A lower bound worked in full for LiNH, (3e, 4o)

The model geometry is linear, with these bond lengths in Å: Li–N 1.68; N–H 1.02. H is the Coulomb Hamiltonian of 3 electrons in the 4 natural orbitals of a ²B₂ CASSCF/cc-pVTZ solution, with 4 inner orbitals (4 a₁) kept full.

Orbitals (C2v labels; outer means beyond the valence shells):
1 (b₁), 2 (b₂): N 2pπ
3 (b₁), 4 (b₂): partly outer N pπ

With E_pq = Σ_σ a†_pσ a_qσ, and leaving out the constant energy of the nuclei and inner orbitals, H = Σ h_pq E_pq + ½ Σ (pq|rs)(E_pq E_rs − δ_qr E_ps). The integrals below, rounded to whole millihartrees (mEh), define this finite model, whose lower bounds say nothing about the continuum. Those not related to them by permutation symmetry are zero.
h₁₁ = −1353, h₂₂ = −1404, h₃₃ = −677, h₄₄ = −592, h₁₃ = 333, h₂₄ = −277
(11|11) = 546, (22|22) = 606, (33|33) = 439, (44|44) = 444, (11|22) = 520, (11|33) = 473, (11|44) = 440, (22|33) = 456, (22|44) = 498, (33|44) = 405
(12|12) = 27, (13|13) = 134, (14|14) = 13, (23|23) = 13, (24|24) = 129, (34|34) = 19
(11|13) = −169, (11|24) = 141, (12|14) = 8, (12|23) = −11, (12|34) = −19, (13|22) = −167, (13|24) = −106, (13|33) = −146, (13|44) = −131, (14|23) = −13, (14|34) = −6, (22|24) = 174, (23|34) = 8, (24|33) = 127, (24|44) = 136

Enclose its lowest doublet energy E by a trial state and a certificate short enough to check.

Energy bounds are rounded outwards (lower ones down, upper ones up), and floors on eigenvalues and the certificate's constant are rounded down. Gaps come from the printed energies.

The determinant Φ with occupations |2100⟩ has E₀ = 2h₁₁ + h₂₂ + (11|11) + 2(11|22) − (12|12) = −2551. These orthogonal functions have its spin:
E₃₁²Φ/2, with coupling to Φ (13|13) = 134, lies −2h₁₁ + 2h₃₃ − (11|11) + (33|33) − 2(11|22) + 2(22|33) + (12|12) − (23|23) = 1131 above it
E₃₁E₄₂Φ, with squared norm 2 and coupling to Φ 2(13|24) − (14|23) = −199
On Φ and these, H − E₀ has the lower triangle [0; 134, 1131; −199, −193, 2730]. The coefficients 1, −0.11, 0.06 give E ≤ −2551 − 27.2993/1.0193 ≤ −2577.78. Full CI, which is numerically exact, gives E ≤ −2578.889, so the correlation energy E₀ − E is 27.889 mEh.

On 3 electrons, H is a sum over pairs of K = (h + h′)/2 + v, where h and h′ act on the pair's two electrons and v is their repulsion. A doublet has on average 1.5 singlet and 1.5 triplet pairs. Each costs at least K's lowest eigenvalue for its spin (the D condition). The normalized pair 11 has 2×(−1353)/2 + 546 = −807.0, and 12 has (−1353 − 1404)/2 + 520 ± 27. Here are K's blocks, as rounded lower triangles, each with a floor on its eigenvalues that was proved by exact elimination.
Singlet 11, 13, 22, 24, 33, 44: [−807.0; −3.5, −408.0; 27.0, −15.6, −798.0; 11.3, −32.0, 50.2, −371.0; 134.0, 29.0, 13.0, 11.3, −238.0; 13.0, −8.5, 129.0, −3.5, 19.0, −148.0] ≥ −853.9
Singlet 12, 14, 23, 34: [−831.5; 10.5, −519.5; −11.5, −125.0, −571.5; −119.0, 29.5, −3.5, −210.5] ≥ −854.5
Triplet 12, 14, 23, 34: [−885.5; −5.5, −545.5; −10.5, 87.0, −597.5; −93.0, 41.5, 19.5, −248.5] ≥ −899.1
Triplet 13, 24: [−676.0; −6.0, −629.0] ≥ −676.8
So E ≥ −1.5×854.5 − 1.5×899.1 = −2630.4, a gap of 185% of the correlation energy.

Holes give the Q condition. The full shell has the Fock elements F₁₁ = −1353 + 546 + 2×520 − 27 + 2×473 − 134 + 2×440 − 13 = 1885, F₂₂ = −1404 + 606 + 2×520 − 27 + 2×456 − 13 + 2×498 − 129 = 1981, F₃₃ = −677 + 439 + 2×473 − 134 + 2×456 − 13 + 2×405 − 19 = 2264, F₄₄ = −592 + 444 + 2×440 − 13 + 2×498 − 129 + 2×405 − 19 = 2377, F₁₃ = −561 and F₂₄ = 553, and the energy tr(h + F) = 4481. Its 5 holes have −F for h and the same repulsion, and form 4 singlet and 6 triplet pairs.
Singlet 11, 13, 22, 24, 33, 44: [−396.5; −40.7, −430.3; 27.0, −15.6, −384.5; 11.3, −32.0, 50.6, −462.5; 134.0, −8.1, 13.0, 11.3, −693.0; 13.0, −8.5, 129.0, −3.2, 19.0, −744.5] ≥ −790.6
Singlet 12, 14, 23, 34: [−419.5; 10.8, −612.5; −37.8, −125.0, −592.3; −119.0, 3.3, −3.3, −736.3] ≥ −777.5
Triplet 12, 14, 23, 34: [−473.5; −5.3, −638.5; 15.8, 87.0, −618.3; −93.0, 15.3, 19.3, −774.3] ≥ −803.7
Triplet 13, 24: [−698.3; −6.0, −720.5] ≥ −722.1
So E ≥ 4481 − 4×790.6 − 6×803.7 = −3503.6, a gap of 3316%.

Subtracting squares first does better. Let γ_pq = ⟨E_pq⟩ and Γ_pq,rs = Σ_στ ⟨a†_pσ a†_qτ a_sτ a_rσ⟩ = Γ_qp,sr = Γ_rs,pq in a real state, so that ⟨H⟩ = Σ h_pq γ_pq + ½ Σ (pr|qs) Γ_pq,rs. ‖B‖² is ⟨B†B⟩ summed over any spin components, P†_pq = a†_p↑a†_q↓ + a†_q↑a†_p↓ (one term if p = q), and σ_pq = a†_p σ a_q with Pauli's matrices.
s₁ = ‖E₁₃ − 0.81E₂₄ + 0.17E₃₁ − 0.15E₄₂‖² = 0.0289γ₁₁ + 0.0225γ₂₂ + γ₃₃ + 0.6561γ₄₄ + 1.0289Γ₁₃,₃₁ + 0.6786Γ₂₄,₄₂ + 0.34Γ₁₁,₃₃ − 0.5754Γ₁₂,₃₄ − 1.671Γ₁₄,₃₂ + 0.243Γ₂₂,₄₄
s₂ = ‖P†₁₁ + 0.79P†₂₂ − 0.14P†₁₃ + 0.08P†₃₃‖² = 1.6697 − 1.0196γ₁₁ − 0.6241γ₂₂ − 0.026γ₃₃ + 0.3024γ₁₃ + 0.5Γ₁₁,₁₁ + 0.0196Γ₁₃,₁₃ + 0.0196Γ₁₃,₃₁ + 0.31205Γ₂₂,₂₂ + 0.0032Γ₃₃,₃₃ − 0.28Γ₁₁,₁₃ + 0.79Γ₁₁,₂₂ + 0.08Γ₁₁,₃₃ − 0.2212Γ₁₃,₂₂ − 0.0224Γ₁₃,₃₃ + 0.0632Γ₂₂,₃₃
s₃ = ‖σ₂₄ + 0.9σ₄₄ + 0.65σ₃₃ − 0.16σ₁₃‖² = 1.3443γ₃₃ + 5.43γ₄₄ − 0.0512Γ₁₃,₁₃ − 0.0256Γ₁₃,₃₁ − 2Γ₂₄,₂₄ − Γ₂₄,₄₂ − 1.2675Γ₃₃,₃₃ − 1.17Γ₃₄,₃₄ − 2.34Γ₃₄,₄₃ − 2.43Γ₄₄,₄₄ + 0.624Γ₁₃,₃₃ + 0.64Γ₁₄,₂₃ + 0.32Γ₁₄,₃₂ + 0.288Γ₁₄,₃₄ + 0.576Γ₁₄,₄₃ − 2.6Γ₂₃,₃₄ − 1.3Γ₂₃,₄₃ − 5.4Γ₂₄,₄₄
s₄ = ‖E₁₄ − 0.72E₂₃ + 0.24E₁₂ + 0.12E₂₁‖² = 0.0144γ₁₁ + 0.0576γ₂₂ + 0.5184γ₃₃ + γ₄₄ − 0.1728γ₁₃ + 0.48γ₂₄ + 0.072Γ₁₂,₂₁ + Γ₁₄,₄₁ + 0.5184Γ₂₃,₃₂ + 0.0576Γ₁₁,₂₂ + 0.24Γ₁₁,₂₄ − 0.1728Γ₁₂,₂₃ + 0.48Γ₁₂,₄₁ − 0.3456Γ₁₃,₂₂ − 1.44Γ₁₃,₄₂
s₅ = ‖P†₂₂ − 0.79P†₁₁ − 0.04P†₃₃ − 0.02P†₁₃‖² = 1.6265 − 0.6245γ₁₁ − γ₂₂ − 0.002γ₃₃ − 0.0332γ₁₃ + 0.31205Γ₁₁,₁₁ + 0.0004Γ₁₃,₁₃ + 0.0004Γ₁₃,₃₁ + 0.5Γ₂₂,₂₂ + 0.0008Γ₃₃,₃₃ + 0.0316Γ₁₁,₁₃ − 0.79Γ₁₁,₂₂ + 0.0316Γ₁₁,₃₃ − 0.04Γ₁₃,₂₂ + 0.0016Γ₁₃,₃₃ − 0.04Γ₂₂,₃₃

In ⟨H⟩ − 256.1s₁ − 30.5s₂ − 34.3s₃ − 37.5s₄ − 3s₅, these coefficients change:
constant: −1.6697×30.5 − 1.6265×3 ≥ −55.81
γ₁₁: −1353 − 0.0289×256.1 + 1.0196×30.5 − 0.0144×37.5 + 0.6245×3 ≈ −1327.97
γ₂₂: −1404 − 0.0225×256.1 + 0.6241×30.5 − 0.0576×37.5 + 3 ≈ −1389.89
γ₃₃: −677 − 256.1 + 0.026×30.5 − 1.3443×34.3 − 0.5184×37.5 + 0.002×3 ≈ −997.85
γ₄₄: −592 − 0.6561×256.1 − 5.43×34.3 − 37.5 ≈ −983.78
γ₁₃: 666 − 0.3024×30.5 + 0.1728×37.5 + 0.0332×3 ≈ 663.36
γ₂₄: −554 − 0.48×37.5 = −572
Γ₁₁,₁₁: 273 − 0.5×30.5 − 0.31205×3 ≈ 256.81
Γ₁₂,₂₁: 27 − 0.072×37.5 = 24.3
Γ₁₃,₁₃: 473 − 0.0196×30.5 + 0.0512×34.3 − 0.0004×3 ≈ 474.16
Γ₁₃,₃₁: 134 − 1.0289×256.1 − 0.0196×30.5 + 0.0256×34.3 − 0.0004×3 ≈ −129.22
Γ₁₄,₄₁: 13 − 37.5 = −24.5
Γ₂₂,₂₂: 303 − 0.31205×30.5 − 0.5×3 ≈ 291.98
Γ₂₃,₃₂: 13 − 0.5184×37.5 = −6.44
Γ₂₄,₂₄: 498 + 2×34.3 = 566.6
Γ₂₄,₄₂: 129 − 0.6786×256.1 + 34.3 ≈ −10.49
Γ₃₃,₃₃: 219.5 − 0.0032×30.5 + 1.2675×34.3 − 0.0008×3 ≈ 262.88
Γ₃₄,₃₄: 405 + 1.17×34.3 ≈ 445.13
Γ₃₄,₄₃: 19 + 2.34×34.3 ≈ 99.26
Γ₄₄,₄₄: 222 + 2.43×34.3 ≈ 305.35
Γ₁₁,₁₃: −338 + 0.28×30.5 − 0.0316×3 ≈ −329.55
Γ₁₁,₂₂: 27 − 0.79×30.5 − 0.0576×37.5 + 0.79×3 ≈ 3.12
Γ₁₁,₂₄: 16 − 0.24×37.5 = 7
Γ₁₁,₃₃: 134 − 0.34×256.1 − 0.08×30.5 − 0.0316×3 ≈ 44.39
Γ₁₂,₂₃: −22 + 0.1728×37.5 = −15.52
Γ₁₂,₃₄: −212 + 0.5754×256.1 ≈ −64.64
Γ₁₂,₄₁: 16 − 0.48×37.5 = −2
Γ₁₃,₂₂: −22 + 0.2212×30.5 + 0.3456×37.5 + 0.04×3 ≈ −2.17
Γ₁₃,₃₃: −292 + 0.0224×30.5 − 0.624×34.3 − 0.0016×3 ≈ −312.72
Γ₁₃,₄₂: −26 + 1.44×37.5 = 28
Γ₁₄,₂₃: −38 − 0.64×34.3 ≈ −59.95
Γ₁₄,₃₂: −212 + 1.671×256.1 − 0.32×34.3 ≈ 204.97
Γ₁₄,₃₄: −262 − 0.288×34.3 ≈ −271.88
Γ₁₄,₄₃: −12 − 0.576×34.3 ≈ −31.76
Γ₂₂,₃₃: 13 − 0.0632×30.5 + 0.04×3 ≈ 11.19
Γ₂₂,₄₄: 129 − 0.243×256.1 ≈ 66.77
Γ₂₃,₃₄: 16 + 2.6×34.3 = 105.18
Γ₂₃,₄₃: 254 + 1.3×34.3 = 298.59
Γ₂₄,₄₄: 272 + 5.4×34.3 = 457.22
Sharing each, unrounded, among its equal moments gives new integrals, and a new K.
Singlet 11, 13, 22, 24, 33, 44: [−814.34; 1.50, −817.98; 3.12, −1.54, −805.92; 4.95, −5.00, 43.84, −630.72; 44.39, 13.40, 11.19, 11.31, −472.10; 13.00, −8.49, 66.77, 121.07, 19.00, −373.08] ≥ −820.30
Singlet 12, 14, 23, 34: [−814.63; −3.00, −740.37; −8.92, 72.51, −744.31; −45.32, 14.02, 58.89, −446.42] ≥ −820.24
Triplet 12, 14, 23, 34: [−863.23; −1.00, −691.37; −6.60, −132.46, −731.43; −19.32, 45.78, 46.30, −644.94] ≥ −864.99
Triplet 13, 24: [−559.53; −33.00, −609.74] ≥ −626.11
So E ≥ −55.81 − 1.5×820.30 − 1.5×864.99 ≥ −2583.75, a gap of 17%, and with the short trial state −2583.75 ≤ E ≤ −2577.78.

What each square buys, with the weights optimized afresh each time:
square | E ≥ with those up to it | E ≥ with all but it
s₁ | −2610.2 | −2614.6
s₂ | −2589.7 | −2607.3
s₃ | −2587.0 | −2589.6
s₄ | −2585.9 | −2586.3
s₅ | −2583.7 | −2585.9

A semidefinite program over all squares of aa, a†a† and a†a (DQG) certifies −2581.66 (a gap of 9.9%, in 0.06 s). Adding T1 and T2′, the sums of two squares of cubic operators whose three-electron terms cancel, gives −2579.015 (a gap of 0.45%, in 0.2 s).